Closed-form bounds for a benzenoid C₃₄H₂₀ hydrocarbon of eight rings in the Hubbard model

The molecule is C₃₄H₂₀, with the SMILES c1ccc2cc3cc4c(ccc5c6cc7cc8ccccc8cc7cc6ccc45)cc3cc2c1. Its 34 carbons, numbered in that order, have one π orbital each, and the 41 bonds are 1–2–…–29, 30–31–32–33–34, 1–34, 4–33, 6–31, 8–29, 9–30, 12–29, 13–26, 15–24 and 17–22. The Hamiltonian is H = −t Σ hᵢⱼ + U Σ nᵢ↑nᵢ↓, where hᵢⱼ = Σσ (c†ᵢσ cⱼσ + h.c.) hops along a bond. Here t = 1 and U = 4, so energies are in units of t.

We bracket E₀, the lowest energy of this finite lattice model with 34 π electrons, from the bond graph and its spectrum. Working figures are rounded, while bounds come from interval arithmetic.

Bounds are rounded outwards (lower ones down, upper ones up), and working figures to the nearest. Gaps and percentages come from the printed bounds.

The graph is bipartite, with the 17 atoms 1, 3, 5, 7, 9, 11, 13, 15, 17, 19, 21, 23, 25, 27, 29, 31 and 33 on one sublattice and 17 on the other, so by Lieb's theorem the ground state has spin 0. Its adjacency matrix A has no zero eigenvalues, and the eigenvalues are ±x, where y = x² solves y¹⁷ − 41y¹⁶ + 758y¹⁵ − … − 576 = 0. So x = 2.5579, 2.4391, 2.3036, 2.0951, 1.8460, 1.6420, 1.5063, 1.4720, 1.3364, 1.2787, 1.1582, 1.0875, 0.9321, 0.8645, 0.7039, 0.3934 and 0.2470. Dropping the repulsion gives E₀ ≥ −2Σx ≥ −47.728.

At half filling the repulsion equals 2Σ(nᵢ − 1)². Give each atom all of its repulsion and half of each hop. Its d neighbours act as one orbital with hopping √d/2, so that star's lowest energy is 1 − √(1 + d). With 20 of degree 2 and 14 of degree 3, E₀ ≥ −20×0.7321 − 14×1.0000 = −28.6420.

Langer and Mattis's bound splits H − 34 by spin, into two copies of Tσ + Σsᵢ(nᵢσ − ½), where Tσ is one spin's hopping and sᵢ = 2nᵢ,−σ − 1 = ±1 is conserved. With s the diagonal matrix of those signs, each is at least −½tr√(A² + 1 − (As + sA)). Changing sign on one sublattice reverses only the last term, so by concavity it can be dropped:
E₀ ≥ 34 − tr√(A² + 1) ≈ 34 − 2(2.7464 + 2.6361 + 2.5113 + 2.3215 + 2.0995 + 1.9225 + 1.8080 + 1.7795 + 1.6691 + 1.6233 + 1.5302 + 1.4774 + 1.3670 + 1.3219 + 1.2229 + 1.0746 + 1.0301) = −26.2826, and the certified bound is E₀ ≥ −26.283.

For upper bounds, let the two spins fill the negative levels of −A with opposite staggered potentials ±Δ. At Δ = 1.5, with ω = √(x² + Δ²), each eigenvalue ±x contributes −x²/ω to the hopping energy and Δ/ω to the total staggered moment.

x | eigenvalues | ω | x²/ω | Δ/ω
2.5579 | 2 | 2.965 | 2.207 | 0.506
2.4391 | 2 | 2.863 | 2.078 | 0.524
2.3036 | 2 | 2.749 | 1.930 | 0.546
2.0951 | 2 | 2.577 | 1.703 | 0.582
1.8460 | 2 | 2.379 | 1.432 | 0.631
1.6420 | 2 | 2.224 | 1.212 | 0.674
1.5063 | 2 | 2.126 | 1.067 | 0.706
1.4720 | 2 | 2.102 | 1.031 | 0.714
1.3364 | 2 | 2.009 | 0.889 | 0.747
1.2787 | 2 | 1.971 | 0.830 | 0.761
1.1582 | 2 | 1.895 | 0.708 | 0.792
1.0875 | 2 | 1.853 | 0.638 | 0.809
0.9321 | 2 | 1.766 | 0.492 | 0.849
0.8645 | 2 | 1.731 | 0.432 | 0.867
0.7039 | 2 | 1.657 | 0.299 | 0.905
0.3934 | 2 | 1.551 | 0.100 | 0.967
0.2470 | 2 | 1.520 | 0.040 | 0.987

The hopping energy is −34.176, and the moment per atom is m = 0.7392. Each atom's double occupancy is (1 − mᵢ²)/4, and uneven moments only lower the total, so this spin-density wave's repulsion is at most 34(1 − m²) ≈ 15.422, and E₀ ≤ −18.753. A self-consistent unrestricted determinant reaches −18.818, with |n↑ − n↓| = 0.78 (5, 16, 23, 25, 30, 32), 0.77 (3, 7, 10, 14, 18, 21, 27, 34), 0.76 (1, 2, 11, 19, 20, 28), 0.68 (8, 12, 13, 29) and 0.67 (4, 6, 9, 15, 17, 22, 24, 26, 31, 33) on the atoms in brackets.

The free determinant Φ can also be mixed with Σ(nᵢ↑ − ½)(nᵢ↓ − ½)Φ. Φ's bond orders pᵢⱼ = (sign A)ᵢⱼ are 0.582 (1–2), 0.740 (1–34), 0.740 (2–3), 0.532 (3–4), 0.614 (4–5), 0.478 (4–33), 0.592 (5–6), 0.570 (6–7), 0.463 (6–31), 0.648 (7–8), 0.482 (8–9), 0.461 (8–29), 0.508 (9–10), 0.630 (9–30), 0.759 (10–11), 0.528 (11–12), 0.589 (12–29), 0.532 (21–22), 0.615 (22–23), 0.588 (23–24) and 0.576 (24–25) up to symmetry. Before rounding, they have Σp⁴ = 5.568 over all pairs and Σp³ = 8.634 over bonds. By Wick's theorem the new state has norm² v = (34 + 2×5.568)/16 = 2.821, and lies (47.727 + 2×8.634)/(4v) = 5.760 above Φ. This two-state mixture has about −13.727 + 2.880 − √(2.880² + 16v), and gives E₀ ≤ −18.156.

A product of singlets puts the six-electron ground state on the hexagons {1, 2, 3, 4, 33, 34}, {6, 7, 8, 9, 30, 31}, {12, 13, 26, 27, 28, 29} and {15, 16, 17, 22, 23, 24} (at most −3.6687 each) and the two-electron one on 10–11, 18–19 and 20–21 (2 − √8 = −0.8284 each), and leaves one electron on each of atoms 5, 14, 25 and 32. The other 14 bonds average to zero, so E₀ ≤ −17.160.

With the unrestricted determinant, −26.283 ≤ E₀ ≤ −18.818, a gap of 40% of that state's binding energy from separate atoms. Redoing the closed-form constructions at other U, with Δ retuned (to 0, the free determinant, for U ≤ 1), gives:

U | E₀ ≥ | ≤ spin-density wave | ≤ two-state mixture | ≤ product of singlets | gap to the best of these
0.5 | −43.750 | −43.477 | −43.597 | −34.397 | 0.35%
1 | −40.271 | −39.227 | −39.681 | −31.089 | 1.5%
2 | −34.500 | −30.732 | −32.271 | −25.345 | 6.9%
8 | −17.142 | −10.003 | 9.411 | −9.608 | 71%
16 | −9.689 | −5.092 | 64.126 | −4.979 | 90%